The vorticity at which a superconducting disc nucleates in a uniform field

The linearized Ginzburg–Landau operator H = (−i∇ − A)² − 6r² acts on the continuum disc r < 1, with ∂ψ/∂r = 0 at r = 1. The field is B = 6, plus a line of 0.25 flux quanta at the centre, where ψ vanishes, so A_φ = 0.25/r + 3r. Which angular factor e^(imφ) has the lowest level E, and what is E?

Bounds, including those on the potential, are rounded outwards (lower ones down, upper ones up). Gaps come from the printed numbers.

The enclosed flux is Φ = 0.25 + 3r² quanta, and sector m has the potential (m − Φ)²/r² − 6r². Since 0.25 ≤ Φ ≤ 3.25, any m < 0 or m > 4 has a higher potential everywhere than the nearer of those two, and can't be lowest. Put x = r² and write the radial function as r^|m − 0.25| f(x). For f > 0 obeying the boundary conditions, a sector's lowest level lies within the range of Hf/f (Barta). When its numerator and denominator are expanded in x^j(1 − x)^(n − j), with n the larger degree, Hf/f is a weighted mean of the ratios of their coefficients. Numerical solutions suggest separating the sectors at −0.6.

The potential alone exceeds 2.3 for m = 0.

m = 2: Hf = [−8x f″ − 22f′ − (21 − 6x)f]/2, with f′(1) = −(7/8)f(1).
  f = 19 − 16x + 6x² − x³, f′ = −16 + 12x − 3x²,
  Hf/f = (−47 + 90x − 108x² + 57x³ − 6x⁴)/(38 − 32x + 12x² − 2x³).
The ratios are −47/38 ≈ −1.24, −98/120 ≈ −0.82, −120/144 ≈ −0.83, −77/78 ≈ −0.99, −14/16 ≈ −0.88, all below −0.6.

m = 1: Hf = [−8x f″ − 14f′ − (9 − 6x)f]/2, with f′(1) = −(3/8)f(1).
  f = 26 − 15x + 6x² − x³, f′ = −15 + 12x − 3x²,
  Hf/f = (−24 + 27x − 54x² + 45x³ − 6x⁴)/(52 − 30x + 12x² − 2x³).
The ratios are −24/52 ≈ −0.46, −69/178 ≈ −0.39, −117/234 ≈ −0.50, −78/140 ≈ −0.56, −12/32 ≈ −0.38, all above −0.6.

m = 3: Hf = [−8x f″ − 30f′ − (33 − 6x)f]/2, with f′(1) = −(11/8)f(1).
  f = 27 − 29x + 12x² − 2x³, f′ = −29 + 24x − 6x²,
  Hf/f = (−21 + 207x − 294x² + 138x³ − 12x⁴)/(54 − 58x + 24x² − 4x³).
The ratios are −21/54 ≈ −0.39, 123/158 ≈ 0.78, 201/174 ≈ 1.16, 87/86 ≈ 1.01, 18/16 ≈ 1.13, all above −0.6.

m = 4: Hf = [−8x f″ − 38f′ − (45 − 6x)f]/2, with f′(1) = −(15/8)f(1).
  f = 35 − 41x + 16x² − 2x³, f′ = −41 + 32x − 6x²,
  Hf/f = (−17 + 583x − 642x² + 186x³ − 12x⁴)/(70 − 82x + 32x² − 4x³).
The ratios are −17/70 ≈ −0.24, 515/198 ≈ 2.60, 1005/206 ≈ 4.88, 583/94 ≈ 6.20, 98/16 ≈ 6.13, all above −0.6.

So the ground state has m = 2. Polynomials fitted to flatten Hf/f about the numerical energies, checked exactly, for it and for m = 1, which lies about 0.458 higher:
degree | E ≥ | E ≤ | m = 1 level ≥ | ≤ | E's gap/splitting | seconds
3 | −0.99 | −0.85 | −0.484 | −0.432 | 0.31 | 0.01
4 | −0.9200 | −0.9116 | −0.4589 | −0.4559 | 0.018 | 0.02
6 | −0.915737 | −0.915718 | −0.4573419 | −0.4573361 | 4.1e-5 | 0.02
8 | −0.915727477 | −0.915727458 | −0.4573390065 | −0.4573390007 | 4.1e-8 | 0.03

The candidate sectors' lowest levels are about 3.665 (m = 0), −0.4573 (m = 1), −0.9157 (m = 2), 0.955 (m = 3) and 5.106 (m = 4). The commutator bound H ≥ B − 6r² would claim 0, which is false here: it omits a boundary term.

The lowest sector as B is scaled, with the flux line fixed:
factor | m | lower | upper
0.3 | 1 | −2.1946 | −2.1945
0.55 | 1 | −2.1478 | −2.1477
0.85 | 1 | −1.2354 | −1.2353
1 | 2 | −0.9158 | −0.9157
1.1 | 2 | −0.7393 | −0.7392